One electron on the bare nuclei of C₃H₇NO₂ (SMILES CC(C)[N+](=O)[O-])

The 13 nuclei of C₃H₇NO₂ are fixed by this idealized Z-matrix, in bohr and degrees:
C1
C2 C1 2.88
C3 C2 2.88 C1 113.1
N4 C2 2.86 C1 108.7 C3 121
O5 N4 2.34 C2 116.7 C1 118
O6 N4 2.34 C2 117.9 C1 −62
H7 C1 2.07 C2 110.4 C3 63
H8 C1 2.07 C2 111.1 C3 −178
H9 C1 2.07 C2 112 C3 −57
H10 C2 2.07 C1 109.8 H7 −60
H11 C3 2.07 C2 112 C1 57
H12 C3 2.07 C2 111.1 C1 178
H13 C3 2.07 C2 110.4 C1 −63
One nonrelativistic electron in ℝ³ has H = −½Δ − Σ Zᵢ/rᵢ in atomic units. We enclose the deepest levels of this ion, C₃H₇NO₂⁴⁷⁺.

Bounds are rounded outwards (lower ones down, upper ones up). Percentages come from the printed numbers.

Near a nucleus Z, the other 12 attract by Φ + U₁ + U₂ + …, where the multipole Uₗ has the angular mean square (Mₗrˡ)²/(2l+1), so M₁ is the field. Its 1s level should be near e = −Z²/2 − Φ. Distances are shown rounded, but all sums use them unrounded.
N4: Φ = 6/4.66 + 6/2.86 + 6/4.67 + 2×8/2.34 + 2×1/6.48 + 1/5.10 + 1/5.23 + 1/3.98 + 1/5.24 + 1/5.11 ≈ 12.841, so e ≈ −37.341. The fields, 1.5 from O5, 1.5 from O6, 0.73 from C2, 0.28 from C1 and 8 more, combine to M₁ = 0.169; M₂ = 0.838 and M₃ = 0.506.
O5: Φ = 6/6.37 + 6/4.44 + 6/6.38 + 7/2.34 + 8/4.16 + 1/8.05 + 1/6.27 + 1/7.30 + 1/4.50 + 1/7.31 + 1/6.28 + 1/8.06 ≈ 9.214, so e ≈ −41.214. The fields, 1.3 from N4, 0.46 from O6, 0.31 from C2, 0.15 from C1 and 8 more, combine to M₁ = 2.30; M₂ = 0.686 and M₃ = 0.248.
O6: Φ = 2×6/5.50 + 6/4.46 + 7/2.34 + 8/4.16 + 2×1/7.44 + 2×1/6.06 + 2×1/5.14 + 1/6.09 ≈ 9.595, so e ≈ −41.595. The fields, 1.3 from N4, 0.46 from O5, 0.30 from C2, 0.20 from C3 and 8 more, combine to M₁ = 2.27; M₂ = 0.654 and M₃ = 0.242.

Cutting space into disjoint balls and their exterior, with Neumann conditions, lowers every level. For a nucleus alone in a ball of radius d, the slopes of hydrogen's regular s and p solutions at Zd give floors, in units of Z²: O (d = 0.7) has its first two levels above −0.503×64 and −0.181×64; N (d = 0.8) has its first two levels above −0.503×49 and −0.181×49; C (d = 0.7) has no level under −0.522×36; H (d = 0.6) has no level under −2.557. In C2's ball the others attract by at most Σ Z/(distance − 0.7) ≈ 2×6/2.18 + 7/2.16 + 8/3.74 + 8/3.76 + 2×1/3.39 + 2×1/3.41 + 2×1/3.43 + 1/1.37, which rounds up to 15.6. The exterior's potential is harmonic, so it is lowest on some ball's surface. For each ball, here are that attraction, the floors under its first two levels, and the floor under the potential on its surface.
ball | others | first | second | surface
C1, C3 | 12.2 | −31.0 | – | −20.8
C2 | 15.6 | −34.4 | – | −24.2
N4 | 18.0 | −42.7 | −26.9 | −26.8
O5 | 11.6 | −43.8 | −23.2 | −23.1
O6 | 12.0 | −44.2 | −23.6 | −23.5
H10 (the worst H) | 14.5 | −17.1 | – | −16.2
So at most 3 levels lie under ρ = −34.4, set by C2's first level, and the ground energy is at least −44.2, against −1152 for the united atom. The balls tried give no ρ a full hartree above the 1s levels of C, so those aren't enclosed.

With that count, Temple's lower bound lies about σ²/(−34.4 − e) under the energy of a trial function with variance σ². A plain 1s has σ² ≈ M₁²/Z² + 9M₂²/2Z⁴ + 45M₃²/Z⁶. The factor 1 + Σ Uₗ(1/(lZ²) + r/((l+1)Z)), over l ≤ L, cancels those multipoles and gains about 9M₁²/4Z⁴ + 15M₂²/2Z⁶ + 525M₃²/8Z⁸.
N4: σ² ≈ 0.169²/49 + 0.838²/534 + 0.506²/2614 ≈ 0.0020, and with every remainder bounded it is at most 0.0021, costing 0.0021/2.94 = 0.00071. Polarizing gains 2.7×10⁻⁵ + 4.5×10⁻⁵ + 2.9×10⁻⁶, and leaves σ² ≤ 0.0015, 0.00012, 5.8×10⁻⁶ for L = 1, 2, 3.
O5: σ² ≈ 2.30²/64 + 0.686²/910 + 0.248²/5825 ≈ 0.083, and with every remainder bounded it is at most 0.084, costing 0.084/6.81 = 0.012. Polarizing gains 0.0029 + 1.3×10⁻⁵ + 2.4×10⁻⁷, and leaves σ² ≤ 0.00084, 8.5×10⁻⁵, 6.8×10⁻⁵ for L = 1, 2, 3.
O6: σ² ≈ 2.27²/64 + 0.654²/910 + 0.242²/5825 ≈ 0.081, and with every remainder bounded it is at most 0.082, costing 0.082/7.20 = 0.011. Polarizing gains 0.0028 + 1.2×10⁻⁵ + 2.3×10⁻⁷, and leaves σ² ≤ 0.00076, 8.1×10⁻⁵, 6.5×10⁻⁵ for L = 1, 2, 3.

Lehmann's method treats the 3 functions together: if (H−λ)(H−ρ) is negative on the span of m of them, m levels lie between λ and ρ. Terms between sites are bounded by Cauchy–Schwarz. This and Ritz's upper bounds take 0.4 s of interval arithmetic. The table has each level's enclosure without polarization, its widths before rounding as L grows, and the best enclosure.
level | near | L=0 | widths at L=1, 2, 3 | best | width/Φ
1 | O6 | [−41.607, −41.595] | 0.0001, 1×10⁻⁵, 8×10⁻⁶ | [−41.598329, −41.598320] | 9×10⁻⁵%
2 | O5 | [−41.227, −41.214] | 0.0001, 1×10⁻⁵, 9×10⁻⁶ | [−41.217432, −41.217422] | 0.0001%
3 | N4 | [−37.34199, −37.34129] | 0.0005, 4×10⁻⁵, 2×10⁻⁶ | [−37.341367, −37.341364] | 2×10⁻⁵%

The O levels spread over at least 0.380, from O6 up to O5. To more digits O5's e is in [−41.2144905, −41.2144904], so level 2 lies between 0.00293 and 0.00295 below it. The balls' −44.2 was 6.3% too low.